Building the Kantorovich potential of three electrons on 8 sites of a square lattice

A finite lattice model has three electrons, at most one per site. The sites are A (0,0), B (1,0), C (0,1), D (1,1), E (2,1), F (0,2), G (1,2), H (2,2):

  A B
  C D E
  F G H

The screened pair energy 200 exp(−r/5)/r is rounded to w = 164, 107, 67, 57, 40 at squared distances r² = 1, 2, 4, 5, 8. The mean occupations are ρ = A 0.6, B 0.4, C 0.4, D 0.2, E 0.2, F 0.2, G 0.2, H 0.8. A plan is a mixture of configurations (lists of occupied sites) with these means, and V is the least mean repulsion of any plan. No quantum state with these occupations has less.

The pair energies are
    B   C   D   E   F   G   H
A 164 164 107  57  67  57  40
B     107 164 107  57  67  57
C         164  67 164 107  57
D             164 107 164 107
E                  57 107 164
F                     164  67
G                         164

Given any potential u on the sites, call a configuration's repulsion minus its sum of u its net energy. If c is the lowest of the 56 net energies, averaging gives V ≥ c + Σ u_i ρ_i. Start from the Hartree potential Σ_{j≠i} w_ij ρ_j, rounded: u = A 221, B 266, C 287, D 368, E 301, F 248, G 322, H 170. The lowest is CEG, with c = 281 − 287 − 301 − 322 = −629, so V ≥ −629 + 737.6 = 108.6.

If every lowest configuration has at most k electrons in a set S, but ρ(S) > k, raising u on S by δ gains δ(ρ(S) − k), until a fuller configuration ties. Each step scans many sets for an S with a large gain. It lists the configurations that are lowest, then one that ties with them soonest and its present net energy.
1. S = H has ρ = 0.8 but gets none from CEG. ADH has 1 there, at 254 − 221 − 368 − 170 = −505, so δ = 124. Now u = (221, 266, 287, 368, 301, 248, 322, 294), c = −629, V ≥ 207.8.
2. S = ACF has ρ = 1.2 but gets 1 from ADH, CEG, DFH. AEF has 2 there, at 181 − 221 − 301 − 248 = −589, so δ = 40. Now u = (261, 266, 327, 368, 301, 288, 322, 294), c = −669, V ≥ 215.8.
3. S = ABC has ρ = 1.4 but gets at most 1 from ADH, AEF, AFH, CEG, DFH. BCH has 2 there, at 221 − 266 − 327 − 294 = −666, so δ = 3. Now u = (264, 269, 330, 368, 301, 288, 322, 294), c = −672, V ≥ 217.
4. S = ABG has ρ = 1.2 but gets 1 from ADH, AEF, AFH, BCH, CEG. AEG has 2 there, at 221 − 264 − 301 − 322 = −666, so δ = 6. Now u = (270, 275, 330, 368, 301, 288, 328, 294), c = −678, V ≥ 218.2.

The lowest configurations can now be mixed into ρ, and such a plan attains the bound:
probability | configuration | repulsion | sum of u
0.4 | BCH | 107 + 57 + 57 = 221 | 899
0.2 | ADH | 107 + 40 + 107 = 254 | 932
0.2 | AEG | 57 + 57 + 107 = 221 | 899
0.2 | AFH | 67 + 40 + 67 = 174 | 852
Hence V = 0.4·221 + 0.2·254 + 0.2·221 + 0.2·174 = 218.2, which is 150.48 below the mean field, Σ_{i<j} w_ij ρ_i ρ_j = 368.68. Relative to that 150.48, the gap was 73% initially, 6.9% after step 1, 1.6% after step 2 and 0.80% after step 3.